Hydrogen in a hard sphere with a trigonal field and a magnetic field

In atomic units and without spin, H = ½(p + A)² − 1/r + 0.003(x³ − 3xy²), with A = 0.05(−y, x, 0), in the continuum ball r < 6, with ψ = 0 at its wall. Enclose E, the lowest level with L_z ≡ 2 mod 3 and even parity in z. Levels are counted within that sector.

Bounds are rounded outwards (lower ones and floors down, upper ones up). Gaps come from the printed numbers.

Split off U = 0.003(x³ − 3xy²) + 0.00125(x² + y²), which is at least −0.648 in the ball. The rest, including 0.05L_z, separates, and local energies bound its first levels:
level | orbital (m) | at least | with U = −0.648
1 | 2p (−1) | −0.1056 | −0.7536
2 | 3d (2) | 0.2803 | −0.3677
3 | 4f (−1) | 0.3715 | −0.2765
4 | 3p (−1) | 0.3715 | −0.2765
5 | 5g (−4) | 0.4875 | −0.1605
6 | 5g (2) | 0.7875 | 0.1395
7 | 4d (2) | 0.9020 | 0.2540
8 | 6h (−1) | 0.9329 | 0.2849
9 | 7i (−4) | 1.1092 | 0.4612

Try f = r(6 − r)Y(1, −1), where Y(ℓ, m) are normalized spherical harmonics with Condon–Shortley signs.
  (x³ − 3xy²)Y(1, −1) = r³[(6√5/35)Y(2, 2) − (2√15/105)Y(4, 2) + (4√105/105)Y(4, −4)], and ⟨r³⟩ = 63.
  (x² + y²)Y(1, −1) = r²[(4/5)Y(1, −1) − (2√14/35)Y(3, −1)], and ⟨r²⟩ = 15.
With ⟨½p²⟩ = 7/24 and ⟨1/r⟩ = 7/24, E ≤ 7/24 − 7/24 − 0.05 + 0.015 ≤ −0.0350, and the variance is 0.06144. Temple's bound E ≥ ⟨H⟩ − variance/(ρ − ⟨H⟩) needs a floor ρ under level 2 but above ⟨H⟩, and −0.3677 is too low.

To raise it, replace U by sU − 0.648(1 − s), so that every level rises with s. A floor ρ for one level then stays valid at larger s. There, each negative root of (H − ρ)v = μ(H − ρ)²v in a basis gives a floor ρ + 1/μ for one of the levels below (Lehmann). With 225 polynomials, and each s chosen beforehand from their Ritz values:
s | floor used | new floors, from level 1 | seconds, given the matrices
0.25 | 0.4612 for level 9 | −0.5899, −0.2046, −0.1130, −0.1127, 0.0095, 0.3038, 0.4177, 0.4489 | 0.01
0.4 | 0.4177 for level 7 | −0.4925, −0.1093, −0.0166, −0.0148, 0.1139, 0.4014 | 0.01
0.75 | 0.4014 for level 6 | −0.2677, 0.1060, 0.2055, 0.2128, 0.3616 | 0.01
0.95 | 0.3616 for level 5 | −0.1409, 0.2251, 0.3316, 0.3422 | 0.01
1 | 0.3316 for level 3 | −0.1094, 0.2544 | 0.01
With ρ = 0.2544 as the floor for level 2, the single function f gives about −0.03500 − 0.06144/0.2894, so E ≥ −0.25. Three orthogonal functions, each normalized, do better:
function | row of H | row of H² | coefficient
r(6 − r)Y(1, −1) | −0.0350, 0.1791, 0.0816 | 0.06267, 0.17495, 0.04838 | 10
r(6 − r)(r − 15/4)Y(1, −1) | 0.1791, 0.4976, 0.0632 | 0.17495, 0.77695, 0.10637 | −2
r²(6 − r)Y(2, 2) | 0.0816, 0.0632, 0.3696 | 0.04838, 0.10637, 0.28806 | −1
That mixture has ⟨H⟩ ≈ −9.6832/105 ≈ −0.09222, ⟨H²⟩ ≈ 2.12274/105 ≈ 0.020217 and variance 0.01171, so −0.127 ≤ E ≤ −0.092.

Lehmann's lower bound is Temple's for the best mixture. Here it and Ritz's upper bound use polynomials in r, x, y and z that vanish at the wall, and Δ ≈ 0.364 is the distance to level 2.
degree | functions | Lehmann from 0.2544 | Ritz | gap/Δ | seconds, given the matrices
2 | 1 | −0.25 | −0.03 | 0.60 | 0.002
3 | 3 | −0.126 | −0.097 | 0.080 | 0.002
4 | 6 | −0.114 | −0.102 | 0.033 | 0.003
5 | 11 | −0.1108 | −0.1074 | 0.0093 | 0.002
6 | 18 | −0.10963 | −0.10917 | 0.0013 | 0.003
8 | 39 | −0.109362 | −0.109287 | 2.1e-4 | 0.003
10 | 72 | −0.1093247 | −0.1093207 | 1.1e-5 | 0.005
12 | 120 | −0.10932182 | −0.10932149 | 9.1e-7 | 0.008
The first floor, −0.3677, is below E itself.

The best function has ⟨x³ − 3xy²⟩ ≈ −9.96 (f has 0) and ⟨x² + y²⟩ ≈ 8.96 (f has 12.0), and its largest weights are 0.9697 on Y(1, −1), 0.0194 on Y(2, 2), 0.0103 on Y(4, −4), 2.2e-4 on Y(3, −1) and 1.9e-4 on Y(4, 2) (uncertified).

Scaling the applied fields:
factor | steps in s | level 2's floor before | after | lower | upper
0.1 | 1 | 0.1255 | 0.1903 | −0.060624 | −0.060623
0.3 | 1 | 0.0159 | 0.2004 | −0.071072 | −0.071071
0.7 | 3 | −0.2033 | 0.2437 | −0.092688 | −0.092687
1 | 5 | −0.3677 | 0.2544 | −0.109322 | −0.109321
1.3 | 7 | −0.5321 | 0.1308 | −0.126429 | −0.126428